Thermal magnetization of the spin-½ XY antiferromagnet in a field on the square lattice with two types of bond at T = 10

The infinite square lattice has sites A and B in each cell (x,y). With a bare letter meaning cell 0, the bonds of type 1 are the translates of A–A(0,1), A–B and A–B(−1,0); those of type 2 are the translates of B–B(0,1). Each site has Pauli matrices X, Y, Z, and H is the sum of XᵢXⱼ + YᵢYⱼ over bonds of type 1, (1/4) XᵢXⱼ + (1/4) YᵢYⱼ over bonds of type 2 and −Zᵢ over sites. Bound ⟨Z₁⟩, where spin 1 is on A, in any equilibrium state at temperature T = 10 that has all of H's symmetries.

Bounds are rounded outwards (lower ones down, upper ones up), unless marked "about". Gaps come from the printed numbers.

In equilibrium no local operator a can lower the free energy, which gives the energy–entropy balance ⟨a†[H,a]⟩/T ≥ ⟨a†a⟩ ln(⟨a†a⟩/⟨aa†⟩). The right side is convex, and so at least its tangent (1 + t)⟨a†a⟩ − c⟨aa†⟩ whenever c ≥ eᵗ.

Number the nearby sites 2 = A(0,1), 3 = A(0,−1), 4 = B, 5 = B(−1,0), 6 = A(0,2), 7 = B(0,1), 8 = B(−1,1). Then [H, X₁] = −2iZ₁Y₂ − 2iZ₁Y₃ − 2iZ₁Y₄ − 2iZ₁Y₅ − 2iY₁ and [H, Z₁] = −2iY₁X₂ − 2iY₁X₃ + 2iX₁Y₂ + 2iX₁Y₃ − 2iY₁X₄ + 2iX₁Y₄ − 2iY₁X₅ + 2iX₁Y₅, and so on. Symmetry, with complex conjugation, reduces the averages needed below to m₁ = ⟨Z₁⟩, m₂ = ⟨X₁X₂⟩, m₃ = ⟨Z₁Z₂⟩, m₄ = ⟨X₁X₄⟩, m₅ = ⟨Z₁X₂X₃⟩, m₆ = ⟨Z₁X₂X₄⟩, m₇ = ⟨X₂X₃⟩, m₈ = ⟨X₂X₄⟩, m₉ = ⟨X₁X₂Z₃⟩ and m₁₀ = ⟨X₁Z₂X₄⟩. Each inequality is scaled to whole numbers.

For a lower bound:
a = X₂ + iY₂ − X₁ − iY₁ has ⟨a†a⟩ = 4 − 4m₁ − 4m₂, ⟨aa†⟩ = 4 + 4m₁ − 4m₂ and ⟨a†[H,a]⟩ = −8 + 16m₁ − 8m₂ − 8m₃ − 16m₄ + 8m₅ + 16m₆, and with t = 1/4, c = 9/7 gives −23 + 411m₁ − 33m₂ − 28m₃ − 56m₄ + 28m₅ + 56m₆ ≥ 0.
a = X₂ + iY₂ + X₁ + iY₁ has ⟨a†a⟩ = 4 − 4m₁ + 4m₂, ⟨aa†⟩ = 4 + 4m₁ + 4m₂ and ⟨a†[H,a]⟩ = −8 − 24m₂ + 8m₃ − 16m₄ − 8m₅ − 16m₆, and with t = 1/2, c = 5/3 gives −1 + 95m₁ − 13m₂ + 6m₃ − 12m₄ − 6m₅ − 12m₆ ≥ 0.
a = X₂ + iY₂ − X₁Z₂ − iY₁Z₂ has ⟨a†a⟩ = 4 − 4m₁ − 4m₂, ⟨aa†⟩ = 4 + 4m₁ + 4m₂ and ⟨a†[H,a]⟩ = −16m₂ − 32m₄ + 8m₇ + 16m₈ + 8m₉ + 16m₁₀, and with t = 1, c = 11/4 gives 15 + 95m₁ + 87m₂ − 16m₄ + 4m₇ + 8m₈ + 4m₉ + 8m₁₀ ≥ 0.
Added with weights 2, 9, 2, these make −25 + 1867m₁ − 9m₂ − 2m₃ − 252m₄ + 2m₅ + 4m₆ + 8m₇ + 16m₈ + 8m₉ + 16m₁₀ ≥ 0. As no m exceeds 1 in size, m₁ ≥ −292/1867, about −0.156.

For an upper bound:
a = X₂ − iY₂ − X₁ + iY₁ has ⟨a†a⟩ = 4 + 4m₁ − 4m₂, ⟨aa†⟩ = 4 − 4m₁ − 4m₂ and ⟨a†[H,a]⟩ = 8 − 24m₂ − 8m₃ − 16m₄ − 8m₅ − 16m₆, and with t = 1/2, c = 5/3 gives 11 − 95m₁ − 23m₂ − 6m₃ − 12m₄ − 6m₅ − 12m₆ ≥ 0.
a = X₂ − iY₂ + X₁ − iY₁ has ⟨a†a⟩ = 4 + 4m₁ + 4m₂, ⟨aa†⟩ = 4 − 4m₁ + 4m₂ and ⟨a†[H,a]⟩ = 8 + 16m₁ − 8m₂ + 8m₃ − 16m₄ + 8m₅ + 16m₆, and with t = 1, c = 11/4 gives 19 − 87m₁ + 11m₂ + 4m₃ − 8m₄ + 4m₅ + 8m₆ ≥ 0.
Added with weights 1, 2, these make 49 − 269m₁ − m₂ + 2m₃ − 28m₄ + 2m₅ + 4m₆ ≥ 0. As no m exceeds 1 in size, m₁ ≤ 86/269, about 0.320.

Imposing this for every a on k connected sites, at 12 equally spaced t up to ±0.6875, with stationarity and positive density matrices on k + 1 sites, is a semidefinite program. Gaps are relative to the last interval's midpoint, 0.0950.
k | shapes of k sites | unknown averages | m₁ ≥ | m₁ ≤ | gap | time
1 | 2 | 8 | −0.197 | 0.322 | 546% | 0.1 s
2 | 3 | 38 | 0.044 | 0.143 | 104% | 0.4 s
3 | 6 | 253 | 0.060 | 0.130 | 74% | 12 s

At k = 3, the range is [−1.000, 1.000] without the balance inequalities, [0.059, 0.204] with only the negative t, [0.056, 0.130] with only the positive t, and [0.059, 0.130] with four t up to ±0.5625. Leaving out stationarity gives [0.059, 0.131]. At other temperatures, with the t spaced to suit, it is [0.022, 0.028] at T = 40, [0.041, 0.058] at T = 20, [0.034, 0.287] at T = 5 and [−0.095, 0.508] at T = 5/2.